How much charge puts LiH³⁺'s 1sσ level at −50/9?

An electron in ℝ³ has H = −½Δ − λ(3/r_A + 1/r_B) in atomic units, with A and B fixed 1.5 apart. 1sσ is the lowest level with axial angular momentum 0. We enclose the coupling λ at which its energy is −50/9.

Bounds are rounded outwards (lower ones down, upper ones up), and the denominator ⟨P·WP⟩ is rounded down. Gaps come from the printed bounds.

Put ξ = (r_A+r_B)/1.5, η = (r_B−r_A)/1.5 and ψ = e^(−2.5ξ)P(ξ,η). Times 2r_Ar_B, the equation becomes LP = λWP, with W = 6ξ + 3η ≥ 3 and
LP = −(ξ²−1)(P_ξξ − 5P_ξ) − 2ξ(P_ξ − 2.5P) − (1−η²)(P_ηη − 6.25P) + 2ηP_η.
L is symmetric for the weight e^(−5ξ), under which ξ and η are independent, with ⟨ξ⟩ = 6/5, ⟨ξ²⟩ = 37/25, ⟨η²⟩ = 1/3, ⟨η⁴⟩ = 1/5, ⟨η⁶⟩ = 1/7, ⟨η⁸⟩ = 1/9, ⟨η¹⁰⟩ = 1/11 and ⟨η¹²⟩ = 1/13.

λ is the lowest eigenvalue of this problem, and Temple's bound needs a floor ρ under the second. The values of 1/λ are the eigenvalues of the attraction relative to −½Δ + 50/9. For one charge Z they are (3/10)Z times 1 (once), 1/2, 1/3, …, from hydrogen's levels at m = 0. By Weyl's inequality, the sum's second is at most A's second plus B's first. So 1/λ₂ ≤ (9/10)(1/2) + (3/10)(1), and ρ = 4/3 will do. Adding the two top ones already gives λ ≥ 5/6.

L acts as
L(1) = 6.25 + 5ξ − 6.25η²,
L(η) = 8.25η + 5ξη − 6.25η³,
L(η²) = −2 + 12.25η² + 5ξη² − 6.25η⁴,
L(η³) = −6η + 18.25η³ + 5ξη³ − 6.25η⁵,
L(η⁴) = −12η² + 26.25η⁴ + 5ξη⁴ − 6.25η⁶,
so P = 2 + 4η + 5η² + 5η³ + 2η⁴ has LP = 2.5 + 10ξ + 3η + 20ξη + 24.75η² + 25ξη² + 66.25η³ + 25ξη³ + 21.25η⁴ + 10ξη⁴ − 31.25η⁵ − 12.5η⁶ and WP = 12ξ + 6η + 24ξη + 12η² + 30ξη² + 15η³ + 30ξη³ + 15η⁴ + 12ξη⁴ + 6η⁵.
Then ⟨P·LP⟩/⟨P·WP⟩ ≈ 371.042/356.758, the mean, is between 1.04 and 1.0401, so λ ≤ 1.0401. The residual f = LP − 1.04WP is
2.5 − 2.48ξ − 3.24η − 4.96ξη + 12.27η² − 6.2ξη² + 50.65η³ − 6.2ξη³ + 5.65η⁴ − 2.48ξη⁴ − 37.49η⁵ − 12.5η⁶.
Averaged over η, f² is about 86.834 − 138.32ξ + 57.619ξ², and its exact coefficients give ⟨f²⟩ ≤ 6.13. The variance is at most ⟨f²/W⟩/⟨P·WP⟩, and W ≥ 3 puts that under 6.13/(3×356.758) ≤ 0.00573. Temple's bound, mean − variance/(ρ − mean), is λ ≥ 1.04 − 0.00573/(4/3 − 1.0401) ≥ 1.020.

Goerisch's device recovers what W ≥ 3 wastes: for any polynomial w, ⟨f²/W⟩ ≤ 2⟨fw⟩ − ⟨Ww²⟩ + ⟨(f−Ww)²⟩/3. From 2.05 at w = 0, the best w of degrees (0,1) in ξ and η gives 2.04 (λ ≥ 1.0204), (1,2) gives 1.47 (λ ≥ 1.0259), (1,4) gives 0.984 (λ ≥ 1.0305), (2,6) gives 0.732 (λ ≥ 1.0330) and (4,8) gives 0.731 (λ ≥ 1.0330).

At w = 0, dropping any term but the 2 from 2 + 4η + 5η² + 5η³ + 2η⁴ leaves [0.47, 1.11] without 4η, [0.17, 1.13] without 5η², [0.57, 1.09] without 5η³ and [0.92, 1.05] without 2η⁴.

Lehmann's method maximizes Temple's bound over all P of given degrees in ξ and η, still with ρ = 4/3. The small w has the same degrees as P, and the large w, which the gap refers to, one more in ξ and two more in η. Each row raises whichever degree turns out to help more.
degrees | λ ≥ (small w) | λ ≥ (large w) | λ ≤ | gap/λ | time
(0,0) | none | none | 1.413 | – | 1 ms
(0,1) | none | 0.503 | 1.157 | 63% | 2 ms
(0,2) | 0.822 | 0.939 | 1.062 | 12% | 3 ms
(0,3) | 0.991 | 1.016 | 1.043 | 2.6% | 4 ms
(0,4) | 1.0270 | 1.0346 | 1.0397 | 0.49% | 6 ms
(0,5) | 1.0319 | 1.0370 | 1.0395 | 0.24% | 8 ms
(1,5) | 1.03837 | 1.03864 | 1.03890 | 0.025% | 20 ms
(1,6) | 1.038751 | 1.038840 | 1.038886 | 0.0044% | 30 ms
(2,6) | 1.038856 | 1.038869 | 1.038882 | 0.0013% | 70 ms

By scaling, charges 3 and 1 at the distance 1.5λ have the energy (−50/9)/λ². By the virial theorem, distance times energy falls as they part, so LiH³⁺ at 1.5 has 1sσ above (−50/9)/1.038869 ≥ −5.348.